Freezing one spin at a time: a lower bound for a 16-site piece of the square lattice in the Hubbard model

The sites, with one orbital each, lie on a square grid:

     1   2   3
 4   5   6   7   8
 9  10      11  12  13  14
                15  16

The 20 nearest-neighbour bonds are 1–2–3, 4–5–6–7–8, 9–10, 11–12–13–14, 15–16, 1–5, 2–6, 3–7, 4–9, 5–10, 7–11, 8–12, 12–15 and 13–16. The Hamiltonian is H = −t Σ hᵢⱼ + U Σ nᵢ↑nᵢ↓, where hᵢⱼ = Σσ (c†ᵢσ cⱼσ + h.c.) hops along a bond. Here t = 1 and U = 6, so energies are in units of t.

We bound E₀, the lowest energy of this finite lattice model with 14 electrons, from below using only 16×16 matrices.

Bounds are rounded outwards (lower ones down, upper ones up), unless marked “about”. Gaps and percentages come from the printed numbers.

The one-electron levels are ±2.7879, ±2.4256, ±1.9103, ±1.3508, ±0.6897, ±0.5506, ±0.3018 and 0 (twice), so 14 free electrons close a shell below a gap of 0.3018. Minimizing the one-body part and the interaction separately gives about −20.03. From above, the best determinant found, which breaks spin symmetry with |n↑ − n↓| up to 0.94, gives −8.184 and a matrix-product state of bond dimension 200 gives E₀ ≤ −10.050, a correlation energy of 1.866.

Every multiplet has a state with seven electrons of each spin. Write H = H↑ + H↓, where H↑ has the up spins' one-body terms and half of the interaction. The down electrons don't move in H↑ (a Falicov–Kimball model), so its minimum is found by freezing them on seven sites, raising those by 3, and filling the lowest seven levels. H↓ has the same minimum. There are 11,440 patterns, in 6,226 symmetry classes, and all were bounded in interval arithmetic in 0.3 s. These are the lowest eight and the highest two. A bond is cut if just one of its ends holds a frozen electron.

frozen on | equivalent patterns | bonds cut | moving electrons there | energy ≥
{1, 3, 4, 8, 10, 11, 14} | 1 | 13 | 0.56 | −6.3167
{3, 4, 6, 8, 10, 11, 14} | 1 | 14 | 0.60 | −6.3007
{1, 4, 6, 8, 10, 11, 14} | 1 | 14 | 0.60 | −6.2980
{1, 3, 4, 6, 8, 11, 14} | 2 | 14 | 0.58 | −6.2676
{1, 3, 4, 6, 8, 10, 11} | 1 | 15 | 0.66 | −6.2459
{1, 3, 4, 6, 8, 10, 14} | 2 | 14 | 0.59 | −6.2378
{1, 3, 4, 8, 10, 11, 15} | 1 | 14 | 0.59 | −6.2335
{3, 4, 6, 8, 10, 11, 15} | 1 | 15 | 0.63 | −6.2172
{2, 5, 7, 9, 12, 13, 15} | 1 | 18 | 0.93 | −4.5036
{2, 5, 7, 9, 12, 13, 16} | 1 | 18 | 0.94 | −4.4909

With {1, 3, 4, 8, 10, 11, 14} frozen, the filled levels are −2.270, −2.091, −1.031, −0.589, −0.158, −0.114 and −0.064, and the next is 1.054. Before rounding, the filled levels add up to the table's first energy, so E₀ ≥ 2×(−6.3167) = −12.6334. That closes 74% of the distance from −20.03 to the upper bound and leaves 138% of the correlation energy.

Nothing yet makes the frozen and the moving electrons share one density, as the two spins do at Sᶻ = 0 in any multiplet. Adding Σ wᵢ(nᵢ↑ − nᵢ↓) to H↑ and subtracting it from H↓ leaves H unchanged, and keeps the halves mirror images. A moving electron now pays wᵢ and a frozen one −wᵢ. The table gives mean densities per spin and site for the pattern above, each rounded on its own, and tuned values of w, with w₁ = 0.

equivalent sites | frozen | moving | trial state | w
1 | 1 | 0.07 | 0.43 | 0
2 | 0 | 0.82 | 0.41 | 0.07
3 | 1 | 0.08 | 0.41 | 0.01
4, 10 | 1 | 0.09 | 0.47 | −0.01
5 | 0 | 0.75 | 0.37 | 0.14
6 | 0 | 0.39 | 0.40 | 0.02
7 | 0 | 0.75 | 0.40 | 0.14
8, 11 | 1 | 0.08 | 0.45 | −0.02
9 | 0 | 0.87 | 0.46 | 0.02
12 | 0 | 0.73 | 0.39 | 0.12
13 | 0 | 0.74 | 0.48 | 0.1
14 | 1 | 0.06 | 0.49 | −0.04
15 | 0 | 0.70 | 0.46 | 0
16 | 0 | 0.68 | 0.46 | 0.01

lowest patterns now | bonds cut | filled levels' sum ≥ | Σw over the pattern | energy ≥
{3, 6, 8, 11, 13, 14, 15} | 13 | −5.7619 | 0.05 | −5.8119
{1, 5, 8, 11, 13, 14, 15} | 12 | −5.6511 | 0.16 | −5.8111
{1, 3, 5, 6, 8, 9, 11} | 13 | −5.6604 | 0.15 | −5.8104
{3, 4, 8, 10, 12, 14, 16} | 13 | −5.7464 | 0.06 | −5.8064
{2, 3, 5, 8, 9, 12, 16} | 15 | −5.4549 | 0.35 | −5.8049
{1, 5, 8, 9, 11, 15, 16} | 12 | −5.6742 | 0.13 | −5.8042

So E₀ ≥ 2×(−5.8119) = −11.6238, and the gap shrinks by 39%, to 84% of the correlation energy. For other U and electron numbers N the same steps give:

U | N | a lowest pattern at w = 0 | bonds cut | E₀ ≥ | with tuned w | E₀ ≤ (determinant)
−4 | 14 | {2, 5, 7, 9, 12, 14, 16} | 20 | −39.647 | −39.075 | −36.561
0.5 | 14 | {1, 3, 4, 6, 8, 10, 11} | 15 | −18.882 | −18.547 | −18.412
2 | 14 | {1, 3, 4, 6, 8, 10, 11} | 15 | −16.325 | −15.548 | −13.909
4 | 14 | {1, 3, 4, 6, 8, 10, 11} | 15 | −14.057 | −13.180 | −10.222
8 | 14 | {1, 3, 4, 8, 10, 11, 14} | 13 | −11.696 | −10.659 | −6.986
16 | 14 | {1, 4, 8, 9, 10, 11, 14} | 9 | −9.958 | −9.219 | −5.601
6 | 8 | {3, 8, 14, 15} | 7 | −15.084 | −14.147 | −11.521
6 | 10 | {4, 6, 8, 14, 15} | 10 | −15.314 | −14.382 | −11.224
6 | 12 | {4, 8, 10, 14, 15, 16} | 9 | −14.282 | −13.480 | −9.829
6 | 16 | {1, 3, 6, 8, 9, 11, 13, 15} | 18 | −8.969 | −8.969 | −6.190
6 | 18 | {2, 5, 6, 7, 9, 12, 13, 15, 16} | 13 | −0.634 | 0.376 | 3.816
6 | 20 | {1, 2, 3, 5, 6, 7, 8, 9, 12, 13} | 9 | 9.718 | 10.520 | 14.171